Uncertainty principles compared for a Coulomb-plus-quartic potential in three dimensions

(a) A particle in three dimensions has H = −∇² + V with V = r⁴/4 − 4/r (ħ²/2m = 1). E₀ is its lowest energy. Find which inequalities for the kinetic energy T bound E₀, and how well.
(b) As in (a), with V = 4r⁴ − 4/r.

Bounds are rounded outwards (lower ones down, upper ones up). Gaps and percentages come from the rounded numbers as printed.

(a) The ground state has no node, so work among radial states. Here ∇²ψ = ψ″ + 2ψ′/r, with weight r².

The radial field r^q has divergence (q + 2)r^(q − 1), so Cauchy–Schwarz gives 4T⟨r^(2q)⟩ ≥ (q + 2)²⟨r^(q − 1)⟩². The power means ⟨r^k⟩^(1/k) grow with k.

Hardy, q = −1. T ≥ (1/4)⟨1/r²⟩, so H ≥ U = r⁴/4 − 4/r + 1/(4r²), and
  r²(U + 16) = r⁶/4 + 16r² − 4r + 1/4 = 16(r − 1/8)² + r⁶/4 ≥ 0
gives E₀ ≥ −16.

Coulomb, q = 0. With s = 1/⟨1/r⟩, T ≥ 1/s², while ⟨r⁴⟩ ≥ s⁴ and ⟨1/r⟩ = 1/s. So ⟨H⟩ ≥ F = s⁴/4 − 4/s + 1/s², and
  s²(F + 4) = s⁶/4 + 4s² − 4s + 1 = 4(s − 1/2)² + s⁶/4 ≥ 0
gives E₀ ≥ −4.

Heisenberg, q = 1. With s = √⟨r²⟩, T ≥ 9/(4s²). But ⟨1/r⟩ ≥ 1/s points the wrong way for −4/r, so the minimum of s⁴/4 − 4/s + 9/(4s²), about −1.514, is not shown to be a bound. Numerically it lies above E₀.

Sharing T. A share α holds off the attraction, as αT − 4⟨1/r⟩ ≥ −4/α by q = 0, and the rest uses q = 1, with s = √⟨r²⟩ and T ≥ 9/(4s²). The best share is near 0.97. For α = 19/20 the rest is at least F = s⁴/4 + 9/(80s²), and
  s²(F − 11/40) = s⁶/4 − 11s²/40 + 9/80 = (s² − 2/3)²(s²/4 + 17/240) + (21/80)(s² − 5/9)² ≥ 0
gives E₀ ≥ −80/19 + 11/40 = −2991/760 > −3.936.

Upper bound. The mean energy of any trial state is at least E₀. The state ψ = e^(−ar) has ⟨rⁿ⁺¹⟩/⟨rⁿ⟩ = (n + 3)/(2a), and kinetic energy a². So ⟨H⟩ = a² + 45/(8a⁴) − 4a, which has a minimum near a = 2.21, and a = 9/4 gives E₀ ≤ 81/16 + 160/729 − 9 < −3.718.

A more flexible state does better. Take ψ = (1 + 3r/2)φ with φ = e^(−3r), so that ψ′/φ = −9r/2 − 3/2. Averaging over the normalized φ², ⟨rⁿ⁺¹⟩/⟨rⁿ⟩ = (n + 3)/6, so ⟨1/r⟩ = 3, ⟨r⟩ = 1/2, ⟨r²⟩ = 1/3, ⟨r⁴⟩ = 5/18, ⟨r⁵⟩ = 35/108 and ⟨r⁶⟩ = 35/81. Then
  norm = ⟨9r²/4 + 3r + 1⟩ = 3/4 + 3/2 + 1 = 13/4
  kinetic = ⟨81r²/4 + 27r/2 + 9/4⟩ = 27/4 + 27/4 + 9/4 = 63/4
  potential = ⟨9r⁶/16 + 3r⁵/4 + r⁴/4 − 9r − 12 − 4/r⟩ = 35/144 + 35/144 + 5/72 − 9/2 − 12 − 12 = −503/18
and E₀ ≤ (63/4 − 503/18)/(13/4) = −439/117 < −3.752.

So −3.936 ≤ E₀ ≤ −3.752, a gap of 4.0% of the kinetic energy (4.65). Numerically (uncertified) E₀ ≈ −3.7733. On the same scale the lower bounds −16.000, −4.000 and −3.936 miss it by 263%, 4.9% and 3.5%, and the upper bounds −3.718 and −3.752 by 1.2% and 0.46%.

(b) Hardy, q = −1. T ≥ (1/4)⟨1/r²⟩, so H ≥ U = 4r⁴ − 4/r + 1/(4r²), and
  r²(U + 16) = 4r⁶ + 16r² − 4r + 1/4 = 16(r − 1/8)² + 4r⁶ ≥ 0
gives E₀ ≥ −16.

Coulomb, q = 0. With s = 1/⟨1/r⟩, T ≥ 1/s², while ⟨r⁴⟩ ≥ s⁴ and ⟨1/r⟩ = 1/s. So ⟨H⟩ ≥ F = 4s⁴ − 4/s + 1/s², and
  s²(F + 23/6) = 4s⁶ + 23s²/6 − 4s + 1 = (s − 1/2)²(4s⁴ + 4s³ + 3s² + 2s + 1) + (49/12)(s − 3/7)² ≥ 0
gives E₀ ≥ −23/6 > −3.84.

Heisenberg, q = 1. With s = √⟨r²⟩, T ≥ 9/(4s²). But ⟨1/r⟩ ≥ 1/s points the wrong way for −4/r, so the minimum of 4s⁴ − 4/s + 9/(4s²), about −0.1645, is not shown to be a bound. Numerically it lies above E₀.

Sharing T. A share α holds off the attraction, as αT − 4⟨1/r⟩ ≥ −4/α by q = 0, and the rest uses q = 1, with s = √⟨r²⟩ and T ≥ 9/(4s²). The best share is near 0.81. For α = 3/4 the rest is at least F = 4s⁴ + 9/(16s²), and
  s²(F − 2) = 4s⁶ − 2s² + 9/16 = 4s²(s² − 1/2)² + 4(s² − 3/8)² ≥ 0
gives E₀ ≥ −16/3 + 2 = −10/3 > −3.34.

Upper bound. The state ψ = e^(−a²r²/2) has ⟨rⁿ⁺²⟩/⟨rⁿ⟩ = (n + 3)/(2a²) and ⟨r⟩ = 2/(√π·a), and kinetic energy 3a²/2. So ⟨H⟩ = 3a²/2 + 15/a⁴ − 8a/√π, which has a minimum near a = 2.05, and a = 2 gives E₀ ≤ 6 + 15/16 − 16/√π = 111/16 − 16/√π < −2.08.

A more flexible state does better. Take ψ = (1 + 4r)φ with φ = e^(−4r), so that ψ′/φ = −16r. Averaging over the normalized φ², ⟨rⁿ⁺¹⟩/⟨rⁿ⟩ = (n + 3)/8, so ⟨1/r⟩ = 4, ⟨r⟩ = 3/8, ⟨r²⟩ = 3/16, ⟨r⁴⟩ = 45/512, ⟨r⁵⟩ = 315/4096 and ⟨r⁶⟩ = 315/4096. Then
  norm = ⟨16r² + 8r + 1⟩ = 3 + 3 + 1 = 7
  kinetic = ⟨256r²⟩ = 48
  potential = ⟨64r⁶ + 32r⁵ + 4r⁴ − 64r − 32 − 4/r⟩ = 315/64 + 315/128 + 45/128 − 24 − 32 − 16 = −4113/64
and E₀ ≤ (48 − 4113/64)/7 = −1041/448 < −2.32.

So −3.34 ≤ E₀ ≤ −2.32, a gap of 15% of the kinetic energy (6.98). Numerically (uncertified) E₀ ≈ −2.498. On the same scale the lower bounds −16.00, −3.84 and −3.34 miss it by 193%, 19% and 12%, and the upper bounds −2.08 and −2.32 by 6.0% and 2.6%.